Handy–Bessis bounds for the potential 2/r³ + 0.1r² (three dimensions, ℓ = 2)

A particle in three dimensions has H = ½p² + V(r), with V = 2/r³ + 0.1r² and ħ = m = 1. Its angular momentum is ℓ = 2. Bound the lowest level of this sector, E₀.

Bounds, including derived ones, are rounded outwards (lower ones down, upper ones up). Widths and widening factors come from the printed numbers.

The reduced radial function u obeys −0.5u″ + Uu = Eu, with U = 2r⁻³ + 3r⁻² + 0.1r², and vanishes at the origin faster than any power. The lowest state has no node, so μₜ = ∫rᵗu dr are the moments of a positive measure. For a test function h, (H − E)h = R with
  R = −0.5h″ + (0.1r² + 3r⁻² + 2r⁻³ − E)h.
At E = E₀, ∫Ru dr = 0. Taking h = rᵗ for any integer t gives
  0.1μₜ₊₂ − Eμₜ − 0.5(t + 2)(t − 3)μₜ₋₂ + 2μₜ₋₃ = 0
With μ₀ = 1, in terms of E, μ₁, μ₋₁, μ₂ and μ₋₂,
  μ₋₃ = 0.5E − 0.05μ₂ − 1.5μ₋₂
  μ₋₄ = −0.5E − 0.05μ₁ + 0.5Eμ₋₁ + 0.05μ₂ + 1.5μ₋₂
  μ₃ = 10Eμ₁ − 30μ₋₁ − 20μ₋₂
  μ₋₅ = −0.05 + 0.5Eμ₋₂

Their Hankel matrix must be positive, also when weighted by r. Where that fails, some h has R > 0, which the integral above forbids at E₀. At E = 1.5,
  h = 40r³ − 500r² + 2050r − 3000 + 2100r⁻¹ − 600r⁻² + 100r⁻³ + r⁻⁴
  h″ = 240r − 1000 + 4200r⁻³ − 3600r⁻⁴ + 1200r⁻⁵ + 20r⁻⁶
  R = 4r⁵ − 50r⁴ + 145r³ + 450r² − 2865r + 3520 + 2010r⁻¹ − 3999.9r⁻² − 1950r⁻³ + 4198.5r⁻⁴ − 1500r⁻⁵ + 193r⁻⁶ + 2r⁻⁷
R is positive for r > 0, with minimum 1.5 at r ≈ 2.68. As h > 0 too, the local energy E + R/h exceeds E, and E₀ > 1.5 (Barta).
The table has the best bounds found as more moments are used, each with an exactly checked h. Diagonalization guides the search for E. The interval's width is relative to the first excitation energy in this sector, E₁ − E₀ ≈ 0.918.

moments | matrix size | E₀ | width | seconds
r⁻⁴ to r² | 4 | ≥ 1.23 | — | 0.03
r⁻⁵ to r³ | 5 | ≥ 1.29 | — | 0.03
r⁻⁶ to r⁴ | 6 | ≥ 1.32 | — | 0.05
r⁻⁷ to r⁵ | 7 | [1.55, 38.07] | 40 | 0.1
r⁻⁸ to r⁶ | 8 | [1.57, 2.17] | 0.65 | 0.08
r⁻⁹ to r⁷ | 9 | [1.58, 1.83] | 0.27 | 0.09
r⁻¹¹ to r⁹ | 11 | [1.689, 1.758] | 0.075 | 0.1
r⁻¹³ to r¹¹ | 13 | [1.7112, 1.725] | 0.015 | 0.2
r⁻¹⁵ to r¹³ | 15 | [1.7124, 1.7165] | 0.0045 | 0.3
r⁻¹⁷ to r¹⁵ | 17 | [1.71534, 1.7162] | 9.4×10⁻⁴ | 0.4
r⁻²¹ to r¹⁹ | 21 | [1.715628, 1.7156574] | 3.2×10⁻⁵ | 0.7

With moments from r⁻¹¹ to r⁹: leaving out the matrix weighted by r widens the interval to [1.50, 2.59], by a factor of 16.

E₀ is concave in the coefficient of r² in V, with slope ⟨r²⟩. The same method gives E₀ ≥ 1.661429 at 0.094 and E₀ ≥ 1.768303 at 0.106. The chords to E₀ ≤ 1.7156574 at 0.1 put ⟨r²⟩ in [8.77, 9.04], and diagonalization gives 8.90.

Let E* be the lowest level for ℓ = 3. With test functions h,
  R = −0.5h″ + (0.1r² + 6r⁻² + 2r⁻³ − E)h
  0.1μₜ₊₂ − Eμₜ − 0.5(t + 3)(t − 4)μₜ₋₂ + 2μₜ₋₃ = 0
  μ₋₃ = 0.5E − 0.05μ₂ − 3μ₋₂
  μ₋₄ = −1.25E − 0.05μ₁ + 0.5Eμ₋₁ + 0.125μ₂ + 7.5μ₋₂
  μ₃ = 10Eμ₁ − 60μ₋₁ − 20μ₋₂
At E = 1.9,
  h = 10r³ − 140r² + 670r − 1290 + 1200r⁻¹ − 500r⁻² + 100r⁻³ + r⁻⁴
  h″ = 60r − 280 + 2400r⁻³ − 3000r⁻⁴ + 1200r⁻⁵ + 20r⁻⁶
  R = r⁵ − 14r⁴ + 48r³ + 137r² − 1123r + 1721 + 1470r⁻¹ − 5449.9r⁻² + 3230r⁻³ + 898.1r⁻⁴ − 1000r⁻⁵ + 196r⁻⁶ + 2r⁻⁷
R is positive for r > 0, with minimum 1.3 at r ≈ 2.99. Also h > 0, so E* > 1.9.
Moments from r⁻²¹ to r¹⁹ put E* in [2.107456, 2.107500], and E* − E₀ in [0.3917986, 0.3918720].